Lower bounds from spin-reflection positivity for an acyclic C₁₂H₁₄ non-Kekulé diradical in the Pariser–Parr–Pople model

The molecule is C₁₂H₁₄, with the SMILES [CH2]C=CC(=C)C=CC([CH2])=CC=C. Its 12 carbons, numbered in that order, have one π orbital each, and the 11 bonds are 1–2–3–4–5, 6–7–8–9, 10–11–12, 4–6 and 8–10. The Hamiltonian is H = −t Σ hᵢⱼ + U Σ nᵢ↑nᵢ↓ + Σ Vᵢⱼ(nᵢ − 1)(nⱼ − 1), where hᵢⱼ = Σσ (c†ᵢσ cⱼσ + h.c.) hops along a bond. Here t = 2.4 eV and U = 11.26 eV. The geometry is idealized as flat, with bonds of 1.4 Å and 120° angles; 1–2–3–4, 2–3–4–6, 3–4–6–7, 4–6–7–8, 6–7–8–10, 7–8–10–11 and 8–10–11–12 are trans. The last sum has each pair of atoms once. At r Å apart, Vᵢⱼ is Ohno's form U/√(1 + (Ur/14.4)²) rounded to 0.01 eV, which at the shortest distances gives 7.59 eV at 1.40 Å, 5.25 eV at 2.425 Å and 4.68 eV at 2.80 Å.

E(M) is the lowest energy of this finite lattice model with 12 π electrons and Sᶻ = M, that is, with total spin at least M. We certify these energies and the spin gap.

Bounds are rounded outwards (lower ones down, upper ones up), unless marked ≈. Differences and percentages come from the printed numbers, and errors marked < are rounded up.

Atoms 1, 3, 5, 6, 8 and 11 form one sublattice, against six in the other, and we start from half the difference, M = 0. Exchange particles and holes for the down spins, with a sign on one sublattice. A state becomes a 924×924 matrix W, indexed by the occupations a of six up electrons and b of six down holes. H acts as L(W) = TW + WT + D∘W, where T is the spinless hopping, ∘ multiplies entries, and D(a, b) = ½Σᵢⱼ Vᵢⱼ(aᵢ − bᵢ)(aⱼ − bⱼ) with Vᵢᵢ = 11.26 eV. Moving one electron from atom 1 to 2 costs D = 11.26 − 7.59 = 3.67 eV. The matrix V has no eigenvalue below 1.90 eV, so the cross term −a·Vb is minus a Gram matrix.

Replacing a Hermitian W by |W| can't raise that term and changes no other, so some lowest state has W₀ ⪰ 0 (Lieb). If W ≻ 0 and L(W) ⪰ eW, then E(0) tr(W₀W) = tr(W₀L(W)) ≥ e tr(W₀W). This matrix form of Barta's bound needs only 924×924 factorizations for 853,776 amplitudes. The Hückel levels are ±5.004, ±4.409, ±3.189, ±2.661, ±1.276 and 0 (twice) eV. W = 1 has L(W) = 2T, so the lowest six give e ≈ 2×(−16.539) = −33.078 eV. The best determinant found gives −21.94443 eV and a converged Lanczos vector −23.33451 eV. Errors below are measured from the latter, as shares of the correlation energy between the two, 1.39008 eV.

The matrix exp(−βT) is a projected spin-density-wave state, and multiplying its entries by exp(−gD), a Jastrow factor, keeps it positive (β and g are in 1/eV). With tr W² = 1 and δ = 10⁻⁷ added to the diagonal, the largest e and the Rayleigh quotient bracket E(0) (a dash is below −100):

β | g = 0 | g = 0.02 | g = 0.05 | g = 0.07 | g = 0.1
0.3 | [−31.2, −21.2] | [−25.7, −20.9] | [−25.3, −20.3] | [−25.6, −19.8] | [−26.1, −18.8]
0.5 | [–, −22.3] | [−68, −22.56] | [−27.3, −22.65] | [−24.33, −22.52] | [−24.8, −22.0]
0.7 | [–, −22.0] | [–, −22.53] | [−41, −22.96] | [−26.7, −23.06] | [−24.7, −22.92]
1.5 | [–, −21.1] | [–, −21.9] | [−70, −22.67] | [−51, −22.97] | [−39, −23.14]
3 | [–, −20.8] | [–, −21.6] | [−85, −22.48] | [−67, −22.83] | [−57, −23.05]
10 | [–, −20.8] | [–, −21.6] | [–, −22.45] | [–, −22.80] | [–, −23.03]

The best lower bound here, at β = 0.5 and g = 0.07, errs by 72%, and the best upper bound, at β = 1.5 and g = 0.1, by 14%. The latter state's own lower bound is worse than that of W = 1. Lanczos vectors grown from W = 1 needn't be positive, so δ is tuned for their lower bounds.

steps | least eigenvalue of W | δ | E(0) ≥ | error | E(0) ≤ | error
4 | −0.03 | 0.1 | −28.18 | 349% | −18.929 | 317%
8 | −0.008 | 0.03 | −25.00 | 120% | −22.929 | 29%
12 | −0.007 | 0.1 | −26.46 | 225% | −23.281 | 3.8%
16 | −6×10⁻⁴ | 0.01 | −24.51 | 85% | −23.3278 | 0.48%
24 | −8×10⁻⁵ | 0.001 | −23.55 | 16% | −23.33446 | 0.0036%
32 | −4×10⁻⁶ | 10⁻⁴ | −23.358 | 1.7% | −23.33451 | <0.0008%

After 104 Lanczos steps, W's eigenvalues begin 0.635, 0.635, 0.164, 0.157 and 0.131, and 18 of the 924 are below 10⁻⁷. With δ = 10⁻⁷ it proves −23.33454 ≤ E(0) ≤ −23.33451 eV, in 11 s. Other sectors go the same way.

M | size of W | free electrons | E(M) ≥ | E(M) ≤ | E(M) − E(M − 1)
0 | 924 | −33.078 | −23.3346 | −23.3345 | –
1 | 792 | −33.078 | −23.2971 | −23.2970 | [0.0374, 0.0376]
2 | 495 | −30.526 | −21.5048 | −21.5047 | [1.7922, 1.7924]
3 | 220 | −25.204 | −17.3910 | −17.3909 | [4.1137, 4.1139]
4 | 66 | −18.826 | −13.0169 | −13.0168 | [4.3740, 4.3742]
5 | 12 | −10.008 | −6.7028 | −6.7027 | [6.3140, 6.3142]
6 | 1 | 0.000 | 0.0000 | 0.0000 | [6.7027, 6.7028]

So the ground state is a singlet, and the lowest state of higher spin is 0.0374 to 0.0376 eV above it, against 0.000 eV for free electrons.